A strict-correlation bound on the ground state of four electrons hopping on 8 sites in a row

A finite lattice model has four spin-polarized electrons, at most one per site. The sites are at A 0, B 1, C 2, D 3, E 4, F 5, G 6, H 7. The gate-screened pair energy 100(1/r − 1/√(r² + 36)) is rounded to w = 84, 34, 18, 11, 7, 5, 3 at distances r = 1, 2, 3, 4, 5, 6, 7. An attraction −w to each of E and G (−120 on the site itself) gives the rounded site energies v = A −16, B −25, C −45, D −102, E −154, F −168, G −154, H −102. With n_i counting the particles on site i, the Hamiltonian is Ĥ = T + Σ v_i n_i + W, where W is the total repulsion and T hops with amplitude −t = −30 along the bonds AB, BC, CD, DE, EF, FG, GH. E₀ is its lowest eigenvalue.

Bounds are rounded outwards (lower ones down, upper ones up). Gaps come from the printed numbers.

The pair energies are
   B  C  D  E  F  G  H
A 84 34 18 11  7  5  3
B    84 34 18 11  7  5
C       84 34 18 11  7
D          84 34 18 11
E             84 34 18
F                84 34
G                   84

Upper bounds. Without hopping, the best configuration (list of occupied sites) is AEFH, with repulsion 11 + 7 + 3 + 84 + 18 + 34 = 157 and site energy −440, so E₀ ≤ −283. A trial vector from diagonalizing 70 states gives E₀ ≤ −390.94, with ⟨n⟩ = A 0.43, B 0.45, C 0.17, D 0.52, E 0.51, F 0.79, G 0.44, H 0.70 (rounding makes them total 4.01). Gaps are relative to the 107.94 that hopping gains.

Lower bounds. For any potential u, Ĥ = (T + Σ (v_i + u_i) n_i) + (W − Σ u_i n_i). The first part describes free fermions, and is at least the sum of its lowest filled levels, which are rounded down here. The second is classical, and is at least its minimum over the 70 configurations.
1. Take u = 0. The filled levels sum to −207.88 − 168.44 − 134.44 − 100.87 = −611.63. The classical minimum is 103, at ACFH. So E₀ ≥ −508.63 (gap 109%).
2. Take u = −v, which leaves bare hopping. The filled levels sum to −56.39 − 45.97 − 30.00 − 10.42 = −142.78. The classical minimum is 157 − 440 = −283, at AEFH. So E₀ ≥ −425.78 (gap 32%).
3. Take the mean field of the trial occupations, Σ_{j≠i} w_ij ⟨n_j⟩, rounded and shifted: u = (0, 25, 69, 55, 88, 64, 91, 15). The filled levels sum to −135.82 − 102.73 − 79.00 − 46.28 = −363.83. The classical minimum is 129 − 248 = −119, at ACEG. So E₀ ≥ −482.83 (gap 85%).
4. Maximize over u, which is Kohn–Sham theory with the strictly correlated functional, and round: u = (0, 22, 44, 81, 122, 122, 118, 59). The filled levels sum to −91.19 − 67.89 − 52.37 − 37.94 = −249.39. The classical minimum is 129 − 284 = −155, at ACEG (tied with ADFG, ADFH, BDFG, BDFH, BEFH, BEGH and CEGH). So E₀ ≥ −404.39 (gap 12%).

Before u is rounded, mixtures of the free ground states and of the classical minima share one density, A 0.44, B 0.43, C 0.28, D 0.54, E 0.46, F 0.69, G 0.46, H 0.70 (uncertified). The determinant of the filled levels is itself a trial state, with energy at most −384.8. The gap of 13.45 has two sources: the trial vector lies 3.77 above step 4's sum of levels and 9.68 above its classical minimum. Eight of the vector's likeliest configurations are
configuration | repulsion W | Σu | W − Σu above its minimum | probability
ADFH | 18 + 7 + 3 + 34 + 11 + 34 = 107 | 262 | 0 | 0.121
BDFH | 34 + 11 + 5 + 34 + 11 + 34 = 129 | 284 | 0 | 0.120
BEFH | 18 + 11 + 5 + 84 + 18 + 34 = 170 | 325 | 0 | 0.113
AEFH | 11 + 7 + 3 + 84 + 18 + 34 = 157 | 303 | 9 | 0.082
ADFG | 18 + 7 + 5 + 34 + 18 + 84 = 166 | 321 | 0 | 0.069
BDFG | 34 + 11 + 7 + 34 + 18 + 84 = 188 | 343 | 0 | 0.066
BEFG | 18 + 11 + 7 + 84 + 34 + 84 = 238 | 384 | 9 | 0.044
CEFH | 34 + 18 + 7 + 84 + 18 + 34 = 195 | 347 | 3 | 0.042

Changing the hopping, with u optimized anew and each gap relative to that hopping's gain:
t | E₀ ≥, with u = 0 | E₀ ≥, best u | E₀ ≤ | gap
2 | −475.2 | −286.32 | −285.52 | 32%
5 | −476.0 | −297.11 | −293.38 | 36%
15 | −483.3 | −338.34 | −329.20 | 20%
30 | −508.7 | −404.39 | −390.94 | 12%
50 | −568.6 | −496.77 | −478.62 | 9.3%
200 | −1243.9 | −1207.01 | −1177.00 | 3.4%